11 repelling beads joined by 12 springs

Classical beads a to k move in a plane. Each of the springs ab, bc, bh, bj, cd, de, ef, fg, fi, fk, gh, ij has the energy r²/2, and each of the 55 pairs of beads adds 1/r, r being their distance. Springs can cross. Enclose the lowest energy E₀.

Bounds are rounded outwards (lower ones down, upper ones up), the best c down, and energies in other dimensions up. Unless stated otherwise, gaps come from the printed bounds.

For any w > 0, 1/r ≥ m(w) − wr²/2 with m = (3/2)w^(1/3), and equality at w = 1/r³. Giving each pair a weight w leaves Σ m(w) plus a quadratic form in the positions, with the matrix Ω = L − L(w), where L is the springs' graph Laplacian and L(w) that of the weights. So Ω ⪰ 0 proves E₀ ≥ Σ m(w).

Equal weights. The degrees are 1, 4, 2, 2, 2, 4, 2, 2, 2, 2, 1, and det(λ − L) = λ(λ − 1)²(λ − 3)(λ³ − 9λ² + 22λ − 11)(λ⁴ − 10λ³ + 31λ² − 35λ + 11). Its lowest nonzero root, 0.5057, must cover the eigenvalue 11w of L(w), so w = 0.04597 (rounded down) and E₀ ≥ 29.55.

Paths. There are 12, 19, 19, 4, 1 pairs at graph distances D = 1, 2, 3, 4, 5. Try w = c/D³. By Cauchy–Schwarz a pair's r² is at most D times the sum of r² along a shortest path, so it loads each spring there by c/D², shared equally among such paths. The loads, divided by c, are
bc ef: 1 + 4/4 + 6/9 + 1/16 = 2.7292
bh bj fg fi: 1 + 4/4 + (9/2)/9 + 1/16 + (1/2)/25 = 2.5825
ab fk: 1 + 3/4 + 3/9 + 2/16 + 1/25 = 2.2483
gh ij: 1 + 2/4 + (11/2)/9 + 1/16 + (1/2)/25 = 2.1936
cd de: 1 + 2/4 + 5/9 + 2/16 = 2.1806
Loads up to 1 keep Ω ⪰ 0, so c ≈ 0.3664. The unrounded c gives m ≈ 1.0734, 0.5367, 0.3578, 0.2683, 0.2147 and E₀ ≥ 31.16. Testing Ω directly allows c = 0.5012, for 34.59.

Free weights. E is convex in the Gram matrix of the beads, so its minimum in 10 dimensions is easy to find, and its unrounded distances give the best w, here rounded down.
pairs | D | r | w | m | r in 2D
ab fk | 1 | 1.334 | 0.421 | 1.1242 | 1.32
bc ef | 1 | 1.511 | 0.289 | 0.9917 | 1.64
bh bj fg fi | 1 | 1.459 | 0.322 | 1.0281 | 1.10–1.65
cd de | 1 | 1.330 | 0.425 | 1.1278 | 1.43
gh ij | 1 | 1.339 | 0.416 | 1.1198 | 1.21–1.48
ac ek | 2 | 2.371 | 0.075 | 0.6326 | 2.49
ah aj gk ik | 2 | 2.420 | 0.0705 | 0.6197 | 2.41–2.52
bd df | 2 | 2.601 | 0.0568 | 0.5766 | 2.79
bg bi fh fj | 2 | 2.485 | 0.0651 | 0.6034 | 2.30–2.78
ce | 2 | 2.323 | 0.0797 | 0.6455 | 2.56
ch cj eg ei | 2 | 2.371 | 0.0749 | 0.6323 | 1.62–2.98
gi hj | 2 | 2.045 | 0.116 | 0.7315 | 1.47
ad dk | 3 | 3.667 | 0.0202 | 0.4085 | 3.86
ag ai hk jk | 3 | 3.665 | 0.0203 | 0.4092 | 3.61–3.90
be cf | 3 | 3.050 | 0.0352 | 0.4916 | 3.37
bf | 3 | 3.022 | 0.0362 | 0.4962 | 3.39
cg ci eh ej | 3 | 2.955 | 0.0387 | 0.5074 | 2.39–3.56
dg dh di dj | 3 | 2.990 | 0.0373 | 0.5012 | 2.19–3.65
gj hi | 3 | 2.445 | 0.0684 | 0.6134 | 1.99
ae ck | 4 | 4.331 | 0.0123 | 0.3463 | 4.64
af bk | 4 | 4.344 | 0.0122 | 0.3453 | 4.69
ak | 5 | 5.655 | 0.00553 | 0.2653 | 5.98
Ω has the diagonal 0.272, 2.375, 0.857, 0.847, 0.857, 2.375, 0.771, 0.771, 0.771, 0.771, 0.272, and exact elimination finds only the positive pivots 0.272, 1.14, 0.570, 0.339, 0.147, 0.104, 0.396, 0.01, 0.06, 0.0007. So E₀ ≥ 35.63. Weights of 14 digits (<0.01 s) give 35.64, and with the best of 150 descents in 2D,
35.64 ≤ E₀ ≤ 36.65.

Relative to the upper bound, the gap is 19% with equal weights, 15% with paths, 5.6% with the best c and 2.8% with free weights. The relaxed optimum spans 3 dimensions (numerically), with Σx² = 25.0, 9.97, 4.18 along its principal axes. The trial has Σx² = 28.7, 13.2. Of the gap, from unrounded values, 4.5% is the quadratic form Ω, and the tangents lose 95.5%, led by the rows of ch (24.1%), bh (18.7%) and gi (14.4%). The best energies found in 1D (46.91) and in 3D (35.65) obey the same bound.